A renormalized lower bound for the spin-1 Heisenberg chain with a field along z

Each site n ∈ ℤ has a spin Sₙ of length 1 (ħ = 1), and

H = Σₙ [Sₙ·Sₙ₊₁ − Sᶻₙ].

Bound the ground-state energy per site, e, by consistent marginals that a matrix-product tensor compresses.

Bounds are rounded outwards (lower ones down, upper ones up). Gaps come from the printed numbers.

Turning every second spin by π about z makes the summand −SˣₙSˣₙ₊₁ − SʸₙSʸₙ₊₁ + SᶻₙSᶻₙ₊₁ − Sᶻₙ, and all below is in that frame. Take the matrix-product state with A(+) = [[−6, −4], [4, 1]], A(0) = [[7, −1], [1, 3]] and A(−) = [[−4, 4], [−4, 3]]. On the entries 11, 12, 22 of a symmetric M, its transfer map M → ΣAMAᵀ is [[101, 2, 33], [−1, −30, 5], [33, −10, 19]], with leading eigenvalue 112.62. Contracting with the left and right fixed points [[0.740, −0.004], [−0.004, 0.260]] and [[0.740, 0.004], [0.004, 0.260]] (shown rounded) gives ⟨SˣₙSˣₙ₊₁⟩ = 0.6799, ⟨SʸₙSʸₙ₊₁⟩ = 0.3159, ⟨SᶻₙSᶻₙ₊₁⟩ = −0.2620 and ⟨Sᶻₙ⟩ = 0.1579, so e ≤ −1.415. Bond dimension χ = 48 gives e ≤ −1.453. The best product state found has −1.125, which puts the correlation energy at about 0.328. Gaps to −1.453, in brackets below, are fractions of that.

Minimizing the energy over density matrices of a window whose left and right marginals agree gives e ≥ −2.00001 on 2 sites (167%), −1.565 on 3 (34%), −1.514 on 4 (19%) and −1.498 on 5 (14%), the last in 2 s.

Beyond four sites, keep only ω = (1⊗W⊗1)ρ(1⊗W⊗1)ᵀ, of side 9χ², where W sends the inner spins to the product of their matrices: ++ → [[20, 20], [−20, −15]], +0 → [[−46, −6], [29, −1]], +− → [[40, −36], [−20, 19]], 0+ → [[−46, −29], [6, −1]], 00 → [[48, −10], [10, 8]], 0− → [[−24, 25], [−16, 13]], −+ → [[40, 20], [36, 19]], −0 → [[−24, 16], [−25, 13]], −− → [[0, −4], [4, −7]], and so on. If R and L multiply in one more spin's matrix on the right and on the left, the next length's ω′ ⪰ 0 has tr_right ω′ = (1⊗R)ω(1⊗R)ᵀ and tr_left ω′ = (L⊗1)ω(L⊗1)ᵀ. The state is also averaged over the rotation by π about z, which the four-site ρ must respect. The true state meets all these conditions whatever the tensor, so each entry below is a lower bound on e. A column ends when it stalls, closes the gap or grows costly.

sites | side of ρ | the tensor above | a χ = 3 tensor with energy −1.439
6 | 729 | −1.487 (10%), 0.3 s | −1.484 (9.5%), 2 s
8 | 6561 | −1.483 (9.1%), 0.5 s | −1.473 (6.1%), 5 s
12 | 3¹² | −1.482 (8.8%), 0.8 s | −1.468 (4.6%), 10 s
16 | 3¹⁶ | −1.481 (8.5%), 1 s | −1.467 (4.3%), 17 s
24 | 3²⁴ | not run | −1.467 (4.3%), 34 s

Compression leaves a gap of 0.014 at best in this table, 3.2 times smaller than the 0.045 of five full sites. A random χ = 2 tensor gives −1.501 (15%) on 12 sites. Altogether −1.467 ≤ e ≤ −1.453. The lower bound comes from the table's entry for 24 sites and χ = 3, and the upper from the state with χ = 48, by separate certificates that are not printed.

uncertified mean, in the turned frame | optimum on 24 sites, χ = 3 | a trial state of large χ
SˣₙSˣₙ₊₁ | 0.5068 | 0.5128
SʸₙSʸₙ₊₁ | 0.4964 | 0.4875
SᶻₙSᶻₙ₊₁ | −0.3173 | −0.2992
Sᶻₙ | 0.1461 | 0.1540